The H–C midpoint density in fluoroacetylene from energy bounds alone

Fluoroacetylene, HCCF, is linear, in the order H–C–C′–F along z. It has C–H = 1.07 Å, C–C′ = 1.20 Å and C′–F = 1.28 Å. Ĥ is the Coulomb Hamiltonian of 10 electrons (12 more are frozen) in 9 orbitals: 1π⁴ 7σ² 2π⁴ of Hartree–Fock (RHF) in cc-pVDZ, and the lowest 4 of the 5 virtual combinations closest to the STO-3G space. Its rounded integrals define a finite-basis problem, not the continuum one. Energies are in mEh, with totals counted from E(RHF) = −175.656 Eh. The Fock levels are 1π −755 (88% on F), 7σ −717 (54% on C), 2π −414 (52% on C), 3π 339 (49% on C′), 8σ 393 (48% on C′) and 9σ 609 (40% on H). Percentages are uncertified weights of orbitals on atoms and, below, of vectors in excitations i → a of the RHF determinant (only the largest are listed).

ψ is the lowest of 1386 ¹A₁ states (in C₂v), and A is the H–C midpoint density, the density of all electrons halfway between those nuclei (in a₀⁻³). Operators are projected on these states. Enclose ⟨A⟩ in ψ from the concavity of the lowest energy of Ĥ + λA, using a sharp floor under the second level and these trial states, found anew at each λ in fixed orbitals: Ritz vectors in the Hartree–Fock determinant's Krylov spaces. Bounds are rounded outwards. Widths are taken from the printed bounds; other table entries, intermediate steps and diagnostics use unrounded values.

As exceptions, the worked example's bounds on ⟨A⟩, its δ, each λ* and ratios quoted in the text come from the printed numbers. The Ritz bound U is rounded up, and Temple's L down.

The RHF value is 0.301. A's spectrum lies between A₋ = 0.031 and A₊ = 0.383. With ψ as a trial state, the lowest ¹A₁ level of Ĥ + λ(A − 0.3) obeys E₀(λ) ≤ E₀(0) + λ(⟨A⟩ − 0.3). So ⟨A⟩ is enclosed by a Ritz bound U ≥ E₀(0) and Temple's L = E − σ²/(β − E) ≤ E₀(±λ), where E and σ are a trial state's mean energy and spread. β is the second level (at λ = 0, 97% 2π → 3π) rounded down, and is proved by an untimed Cholesky factorization after lifting the lowest state. λ is in mEh per a₀⁻³.

Krylov 4 (4 functions) has U = −82.66. At λ = 500, L = −86.311 − 39.744²/(302 + 86.311) ≈ −90.38, so ⟨A⟩ ≥ 0.3 + (−90.38 + 82.66)/500 ≈ 0.284. At λ = −500, L = −83.928 − 37.829²/(307 + 83.928) ≈ −87.59, so ⟨A⟩ ≤ 0.3 + (−82.66 + 87.59)/500 ≈ 0.310.
λ | E | σ | β | L | ⟨A⟩
−2000 | −112.25 | 42.6 | 281 | −116.87 | ≤ 0.318
−1000 | −89.60 | 39.4 | 302 | −93.58 | ≤ 0.311
−500 | −83.93 | 37.8 | 307 | −87.59 | ≤ 0.310
−200 | −82.61 | 37.3 | 308 | −86.18 | ≤ 0.318
−100 | −82.54 | 37.3 | 308 | −86.11 | ≤ 0.335
0 | −82.66 | 37.4 | 307 | −86.26 | –
100 | −82.98 | 37.6 | 307 | −86.62 | ≥ 0.260
200 | −83.50 | 38.0 | 306 | −87.21 | ≥ 0.277
500 | −86.31 | 39.7 | 302 | −90.38 | ≥ 0.284
1000 | −95.41 | 45.6 | 292 | −100.79 | ≥ 0.281
2000 | −132.24 | 67.6 | 251 | −144.15 | ≥ 0.269

Summed over excited states, the uncertified curvature −E₀″(0) is χ = 2×0.0156²/632 (59% 2π → 3π) + 2×0.0872²/980 (72% 7σ → 9σ) + 2×0.0310²/1059 (49% 7σ 2π → 3π 8σ) + … ≈ 2.00×10⁻⁵. If the uncertainty δ = U − L(0) = 3.60 and χ stayed constant, ±λ would give a width of 2δ/λ + χλ, which is least, 0.024, at λ* = √(7.20/(2.00×10⁻⁵)) ≈ 600. Of the actual 0.026, rounding aside, about 50% comes from the errors of L, 40% from curvature and the rest from the error of U.

For each trial space, trying round λ in a range set by λ*, the excitation gap and A's spread, and with the width in units of 0.00346, the distance from RHF's 0.30118 to the uncertified true 0.29772:
trial | dimension | ms each | δ | λ* | best λ tried | lower | upper | width
RHF | 1 | <0.1 | 380 | 6200 | ±2000 | A₋ | A₊ | 100
Krylov 2 | 2 | 4 | 40 | 2000 | 1000, −2000 | 0.24 | 0.35 | 32
Krylov 4 | 4 | 9 | 3.6 | 600 | ±500 | 0.284 | 0.310 | 7.5
Krylov 6 | 6 | 13 | 0.61 | 250 | ±200 | 0.292 | 0.303 | 3.2
Krylov 8 | 8 | 16 | 0.098 | 99 | ±100 | 0.2957 | 0.2997 | 1.2
Krylov 12 | 12 | 24 | 0.0012 | 11 | ±10 | 0.29749 | 0.29795 | 0.13

From Krylov 4 to Krylov 12, δ shrinks 3000-fold and the width 57-fold. The RHF value, 0.301177, is first excluded by Krylov 8, and Krylov 12 proves that correlation in this space lowers ⟨A⟩ by 0.00322 to 0.00369 a₀⁻³. Of the uncertified shift, −0.00346, changes of occupation (chiefly 7σ −0.015, 2π −0.106, 3π +0.109, 8σ +0.007 and 9σ +0.011) supply −0.00162. The other −0.00184 is off-diagonal, A_pq times the density matrix, with its largest term from 7σ–9σ (2×0.0738×(−0.0135) ≈ −0.0020).

Varying C′–F, with new orbitals but λ kept near its best value above, Krylov 12 gives:
C′–F | RHF value | β − U | δ | λ | lower | upper
1.10 Å | 0.297 | 399 | 0.00097 | ±10 | 0.29291 | 0.29336
1.28 Å | 0.3012 | 390 | 0.0012 | ±10 | 0.29749 | 0.29795
1.50 Å | 0.304 | 385 | 0.0030 | ±20 | 0.30209 | 0.30259
1.70 Å | 0.3053 | 368 | 0.018 | ±50 | 0.30414 | 0.30496
2.00 Å | 0.3062 | 204 | 0.13 | ±50 | 0.3033 | 0.3088

So ⟨A⟩ rises at each step up to 1.70 Å.